Is there a bond in the 3dσ state of an electron and the charges 0.8 and 0.6?

An electron in ℝ³ has H = −½Δ − 0.8/r_A − 0.6/r_B in atomic units, with A and B fixed R apart. In ξ = (r_A+r_B)/R and η = (r_B−r_A)/R, the level that becomes 3d in the united atom, 3dσ, has axial angular momentum m = 0, no node in ξ and 2 nodes in η. With its energy E(R), does W = E + 0.48/R have a well, or dip under its limit at infinite R?

Bounds are rounded outwards (lower ones down, upper ones up), with the well's depth rounded down and distances after "good to" up. The percentage comes from the printed numbers.

1sσ, 2pσ and 3dσ never cross, so at large R they end at −8/25 (n = 1 on A), −9/50 (n = 1 on B) and −2/25 (n = 2 on A), 3dσ with parabolic numbers n₁ = 0, n₂ = 1. There W ≈ −2/25 − 3/(25R) − 9/(4R²) − 45/(8R³) (uncertified), which attracts at long range through the charges 0.6 and −0.2 of the fragments.

With E = −2p²/R², 2r_Ar_B(H−E) is the sum of X = −∂(ξ²−1)∂ + p²(ξ²−1) − 1.4Rξ on ξ > 1 and Y = −∂(1−η²)∂ + p²(1−η²) − 0.2Rη on |η| < 1. X's lowest eigenvalue α and Y's third β grow with p and cancel at the level, so 3dσ lies above a trial energy exactly when α + β > 0 there. On Laguerre and Legendre series, X and Y are diagonal plus a sum of squares. Dropping the squares beyond a cut gives exact floors under α and β, and zeroing the coefficients beyond it gives ceilings.
An uncertified scan of the curve suggests three distances, and their energies the trial value W = −0.105, where p² = 0.24R + 0.0525R²:
R = 10, p² ≈ 7.6500: α ≥ −10.23 and β ≥ 10.26, so α + β ≥ 0.03.
R = 12, p² ≈ 10.440: α ≤ −12.15 and β ≤ 12.06, so α + β ≤ −0.09.
R = 14, p² ≈ 13.650: α ≥ −14.07 and β ≥ 14.18, so α + β ≥ 0.11.
So W is under −0.105 at 12 but above it at 10 and 14, and has a minimum between. Shorter cuts at N Laguerre and L Legendre terms show how many that takes:
N | L | W(10) ≥ | W(12) ≤ | W(14) ≥ | well? | time
2 | 4 | −0.1365 | −0.1004 | −0.1228 | undecided | 8 ms
2 | 6 | −0.1054 | −0.1060 | −0.1072 | undecided | 8 ms
2 | 8 | −0.1046 | −0.1061 | −0.1040 | yes | 8 ms
3 | 10 | −0.1045 | −0.1061 | −0.1039 | yes | 8 ms

Closer triples narrow it. W(11.6) is at least 1.2×10⁻⁵ under W(11.4) and 3.3×10⁻⁵ under W(11.8). W(11.56) is at least 6.0×10⁻⁹ under W(11.54) and 4.6×10⁻⁷ under W(11.58). W(11.55) is at least 2.9×10⁻⁹ under W(11.548) and 1.7×10⁻⁹ under W(11.552). So a minimum lies within 0.002 of 11.55, where W ≤ −0.1062.

Here are more enclosures along 3dσ. The kinetic energy T, and W's slope, which the virial theorem gives as −(W+T)/R from unrounded values, are uncertified.
R | E | W + 2/25 | T | slope
6.9 | [−0.1486, −0.1485] | [0.0009, 0.0011] | 0.188 | −0.016
9.2 | [−0.1537, −0.1536] | [−0.0216, −0.0214] | 0.146 | −0.0049
11.6 | [−0.1477, −0.1476] | [−0.0264, −0.0262] | 0.106 | 6×10⁻⁵
14 | [−0.1382, −0.1381] | [−0.0240, −0.0238] | 0.0817 | 0.0016
18 | [−0.1237, −0.1236] | [−0.0171, −0.0169] | 0.0680 | 0.0016
29 | [−0.1039, −0.1038] | [−0.0074, −0.0072] | 0.0758 | 0.00040
40 | [−0.0966, −0.0965] | [−0.0046, −0.0045] | 0.0782 | 0.00016

To cover the gaps between these points, note that the product RE falls as R grows, with slope −T. So a floor under E at R keeps W ≥ −0.13 inwards as far as (RE + 0.48)/(−0.13):
E(40) ≥ −0.0966 gives RW ≥ −3.384, good to 27.
E(27) ≥ −0.106 gives RW ≥ −2.382, good to 18.4.
E(18.4) ≥ −0.123 gives RW ≥ −1.7832, good to 13.8.
E(13.8) ≥ −0.139 gives RW ≥ −1.4382, good to 11.1.
E(11.1) ≥ −0.15 gives RW ≥ −1.185, good to 9.2.
E(9.2) ≥ −0.154 gives RW ≥ −0.9368, good to 7.3.
E(7.3) ≥ −0.151 gives RW ≥ −0.6223, good to 4.8.
E(4.8) ≥ −0.131 gives RW ≥ −0.1488, good to 1.2.
E(1.2) ≥ −0.11 gives RW ≥ 0.348, good to 0.
That is 9 steps. W ≥ −0.11 takes 22 steps (0.1 s). W ≥ −0.107 takes 47 steps (0.3 s).

So the least W for R ≤ 40 is in [−0.107, −0.1062], a gap of 3.1% of the depth 0.0262 that comes next. 3dσ is bound by at least 0.0262 hartree (0.71 eV) against −2/25. Multiplying both charges by t, at R/t, multiplies E by t² and the repulsion by t³, so it stays bound for t < 1 + 0.0262×11.55/0.48, which is at least 1.63.